Inner projections for two electrons on a 3-sphere, with screened Coulomb repulsion

Two electrons on the surface of a 3-sphere in ℝ⁴ have H = −½(∇₁² + ∇₂²) + V, with V = 8/(0.25r + r³) along the chord r, for unit radius. E is the lowest level of symmetry ³Pᵉ, whose states are functions of r times x₁y₂ − x₂y₁.

Bounds are rounded outwards (lower ones down, upper ones up). Gaps come from the printed numbers.

Write the state as f(r) times the free state with orbital momenta 1 and 1. On f, H = 3 + K + V, and means ⟨…⟩ have the weight r⁴(4 − r²)^(3/2) on [0, 2]. Here Krᵏ = ¼k(k + 8) rᵏ − k(k + 3) rᵏ⁻², so Kr = −4/r + (9/4)r and Kr² = −10 + 5r². Its levels are 0, 5, 12, … ⟨Krᵏ⟩ = 0 and ⟨r⟩ = μ = (4096/945)/π ≈ 1.379680 give ⟨r⁻¹⟩ = (9/16)μ, ⟨r²⟩ = 2, ⟨r³⟩ = (24/11)μ, ⟨r⁴⟩ = 14/3, ⟨r⁵⟩ = (768/143)μ, ⟨r⁶⟩ = 12 and ⟨r⁷⟩ = (2048/143)μ.

Schwarz's inequality gives V ≥ |g⟩⟨g|/⟨g²/V⟩ for any g. Choosing g = (K − ε)f makes this weaker repulsion solvable: it lifts as many of K's levels above ε as the quadratic form G = ⟨fg⟩ + ⟨g²/V⟩ has negative directions. Try f = 1 + 8r, with Kf = −32/r + 18r and 1/V = (0.25r + r³)/8:
⟨f²⟩ = ⟨1 + 16r + 64r²⟩ = 1 + 16μ + 128 = 129 + 16μ
⟨f Kf⟩ = ⟨−32/r − 256 + 18r + 144r²⟩ = −18μ − 256 + 18μ + 288 = 32
⟨(0.25r + r³)f²⟩ = ⟨(1/4)r + 4r² + 17r³ + 16r⁴ + 64r⁵⟩ = (1/4)μ + 8 + (408/11)μ + 224/3 + (49152/143)μ = 248/3 + (217967/572)μ
⟨(0.25r + r³)f Kf⟩ = ⟨−8 − 64r − (55/2)r² − 220r³ + 18r⁴ + 144r⁵⟩ = 21 + (32800/143)μ
⟨(0.25r + r³)(Kf)²⟩ = ⟨256/r + 736r − 1071r³ + 324r⁵⟩ = 144μ + 736μ − (25704/11)μ + (248832/143)μ = (40520/143)μ.
So G ≈ 80.868 − 235.44ε + 76.051ε², negative from 0.393 to 2.702. Hence E − 3 ≥ 2.702.

At ε = 2.766, one level must be lifted:
f = 1 − 3r − 0.88r²
g = 12/r + 6.034 + 1.548r − 1.96592r²
⟨fg⟩ ≈ ⟨12/r − 29.966 − 27.114r − 11.91984r² + 4.53552r³ + 1.73001r⁴⟩ ≈ −60.1752
⟨g²/V⟩ ≈ ⟨4.5/r + 4.5255 + 20.29879r + 17.21135r² + 8.528631r³ − 3.752805r⁴ − 2.545276r⁵ − 0.760811r⁶ + 0.4831052r⁷⟩ ≈ 60.1625.
G ≈ −0.0127 < 0, so E − 3 ≥ 2.766. Bazley's projection on 1, 2, 4, 8 and 16 of K's eigenfunctions gives 2.384, 2.747, 2.76815, 2.76827817 and 2.768278627.

Building f from the first n of 1, r, r², …, with Rayleigh–Ritz in the same, encloses E − 3. Gaps are relative to V's shift of this level, about 2.77.
n | lower | upper | gap | time
2 | 2.753 | 2.782 | 1.0% | 10 ms
3 | 2.7664 | 2.7693 | 0.10% | 10 ms
4 | 2.76813 | 2.76832 | 0.0069% | 10 ms
6 | 2.7682766 | 2.7682795 | 0.00010% | 30 ms
8 | 2.76827856 | 2.76827872 | 5.8×10⁻⁶% | 40 ms
12 | 2.76827869719 | 2.76827869745 | 9.4×10⁻⁹% | 70 ms
So 5.76827869719 ≤ E ≤ 5.76827869745.